The order of the levels of a one-electron model of Ru⁵⁺

In the continuum in three dimensions, H = −½∇² + V(r) in atomic units, with V(r) = −(6 + 38/(1 + 3.7(e^(1.4r) − 1)))/r. The parameters are round model values. A level's label starts with its number of radial nodes plus ℓ + 1. In what order do the bound levels come, as 39 spin-½ particles fill them, and how short a proof does each step have?

Bounds are rounded outwards (lower ones down, upper ones up), and each staircase's heights away from the curve that it bounds, sometimes with an extra margin. Gaps between levels come from the printed numbers.

At a fixed energy ε, w = √r times the radial function obeys w″ = Qw in the variable ln r, with Q = (ℓ + ½)² + 2r²(V − ε). By Sturm's theorem its zeros count the sector's levels below ε, and raising Q can only remove zeros. So a staircase above Q can prove that one level is below ε, and a staircase below Q that the next is above. The table lists consecutive levels from a validated integration, leaving out the deepest, with the running number of states. It then gives the gap to the next level, between the middles of their intervals and relative to the lower one's binding energy, a separating ε, and the fewest steps found for the two staircases, with at most 60 each and round radii.

level | E between | states | gap | ε | steps
2p | −111.3 and −111.2 | 10 | 77% | −69 | 7 + 6
3s | −25.96 and −25.95 | 12 | 12% | – | none found
3p | −22.82 and −22.81 | 18 | 26% | −19 | 24 + 15
3d | −16.93 and −16.92 | 28 | 60% | −12 | 8 + 12
4s | −6.850 and −6.849 | 30 | 16% | – | none found
4p | −5.769 and −5.768 | 36 | 32% | −4.8 | 28 + 15
4d | −3.917 and −3.916 | 46 | 37% | −3.2 | 18 + 24
5s | −2.469 and −2.468 | 48 | 14% | – | none found
5p | −2.119 and −2.118 | 54 | 6.7% | – | none found
4f | −1.978 and −1.977 | 68 | – | – | –
In this model the 39 particles leave seven places free in 4d.

Three of these pairs of staircases are written out below. On a step of height ±k², let a be k times its length in ln r. Then y = w′/w becomes k(y + k tanh a)/(k + y tanh a) for +k², and k(y − k tan a)/(k + y tan a) for −k². A finite first step starts w at y = k, and the last step adds a zero if it's entered with y < −k. A wall is an infinitely high step, which starts w at zero or ends the count. Each row gives the radius where a step ends, its height (proved in interval arithmetic), a, the new y and the zeros so far. The proof itself uses unrounded a and y.

For 2p < −69, Q = 2.25 − 12r + 138r² − 760r/(37e^(1.4r) − 27), and a staircase above Q must give at least one zero:
r | height | a | y | zeros
0.03 | 2.26 | – | 1.503 | 0
0.053 | 0.05 | 0.1273 | 0.8275 | 0
0.081 | −1.13 | 0.4509 | 0.2272 | 0
0.18 | −2.07 | 1.149 | −2.203 | 0
0.24 | −0.04 | 0.05754 | −6.057 | 0
0.42 | 13.5 | 2.056 | 4.201 | 1
∞ | wall | – | – | 1

For 3s > −69, Q = 0.25 − 12r + 138r² − 760r/(37e^(1.4r) − 27), and a staircase below Q must give at most two zeros:
r | height | a | y | zeros
0.00195 | 0.08 | – | 0.2828 | 0
0.0055 | −0.22 | 0.4864 | 0.02643 | 0
0.011 | −0.66 | 0.5631 | −0.4767 | 0
0.0215 | −1.42 | 0.7986 | −2.885 | 0
0.3 | −4.67 | 5.696 | −0.7658 | 2
∞ | 1.29 | – | k ≈ 1.136 | 2

For 3p < −19, Q = 2.25 − 12r + 38r² − 760r/(37e^(1.4r) − 27), and a staircase above Q must give at least two zeros:
r | height | a | y | zeros
0.0135 | 2.26 | – | 1.503 | 0
0.022 | 1.14 | 0.5214 | 1.203 | 0
0.0295 | 0.51 | 0.2095 | 1.002 | 0
0.037 | −0.01 | 0.02265 | 0.8149 | 0
0.044 | −0.49 | 0.1213 | 0.6389 | 0
0.05 | −0.91 | 0.1219 | 0.4824 | 0
0.057 | −1.25 | 0.1465 | 0.2984 | 0
0.065 | −1.62 | 0.1672 | 0.08046 | 0
0.073 | −2.02 | 0.1650 | −0.1547 | 0
0.083 | −2.39 | 0.1985 | −0.4752 | 0
0.095 | −2.81 | 0.2264 | −0.9214 | 0
0.11 | −3.27 | 0.2651 | −1.639 | 0
0.2 | −3.78 | 1.162 | 6.468 | 1
0.32 | −5.55 | 1.107 | 0.2704 | 1
0.37 | −4.99 | 0.3243 | −0.4618 | 1
0.41 | −4.33 | 0.2136 | −0.9594 | 1
0.45 | −3.5 | 0.1742 | −1.416 | 1
0.5 | −2.24 | 0.1577 | −1.947 | 1
0.55 | −0.75 | 0.08254 | −2.480 | 1
0.62 | 1.72 | 0.1571 | −3.227 | 1
0.71 | 5.5 | 0.3179 | −4.345 | 1
0.86 | 13.26 | 0.6979 | −7.662 | 1
1.3 | 45.97 | 2.801 | 7.652 | 2
∞ | wall | – | – | 2

For 3d > −19, Q = 6.25 − 12r + 38r² − 760r/(37e^(1.4r) − 27), and a staircase below Q must give no zeros:
r | height | a | y | zeros
0.061 | 2.17 | – | 1.473 | 0
0.084 | 1.14 | 0.3416 | 1.255 | 0
0.105 | 0.37 | 0.1357 | 1.046 | 0
0.125 | −0.22 | 0.08178 | 0.8517 | 0
0.15 | −0.81 | 0.1641 | 0.6075 | 0
0.175 | −1.25 | 0.1723 | 0.3772 | 0
0.205 | −1.6 | 0.2001 | 0.1137 | 0
0.33 | −1.84 | 0.6458 | −0.8545 | 0
0.38 | −1.48 | 0.1716 | −1.213 | 0
0.43 | −0.85 | 0.1140 | −1.552 | 0
0.49 | 0.05 | 0.02921 | −1.939 | 0
0.56 | 1.48 | 0.1624 | −2.345 | 0
0.66 | 3.57 | 0.3104 | −2.834 | 0
0.87 | 7.3 | 0.7464 | −3.345 | 0
∞ | 17.83 | – | k ≈ 4.223 | 0

For 3d < −12, Q = 6.25 − 12r + 24r² − 760r/(37e^(1.4r) − 27), and a staircase above Q must give at least one zero:
r | height | a | y | zeros
0.078 | 6.26 | – | 2.502 | 0
0.125 | 1.31 | 0.5398 | 1.476 | 0
0.17 | −0.43 | 0.2016 | 0.9191 | 0
0.225 | −1.57 | 0.3512 | 0.3625 | 0
0.44 | −2.44 | 1.048 | −1.673 | 0
0.59 | −0.27 | 0.1524 | −3.467 | 0
0.9 | 8.28 | 1.215 | 106.9 | 1
∞ | wall | – | – | 1

For 4s > −12, Q = 0.25 − 12r + 24r² − 760r/(37e^(1.4r) − 27), and a staircase below Q must give at most three zeros:
r | height | a | y | zeros
0.0016 | 0.11 | – | 0.3317 | 0
0.0038 | −0.08 | 0.2447 | 0.2019 | 0
0.0069 | −0.34 | 0.3478 | −0.008423 | 0
0.011 | −0.67 | 0.3817 | −0.3384 | 0
0.0165 | −1.1 | 0.4253 | −0.9526 | 0
0.026 | −1.79 | 0.6084 | −3.739 | 0
0.071 | −4.38 | 2.102 | −0.04462 | 1
0.105 | −5.78 | 0.9407 | −3.429 | 1
0.61 | −9.01 | 5.281 | 0.4538 | 3
0.77 | −5.88 | 0.5648 | −0.9680 | 3
1 | −1.93 | 0.3631 | −2.034 | 3
∞ | 6.07 | – | k ≈ 2.464 | 3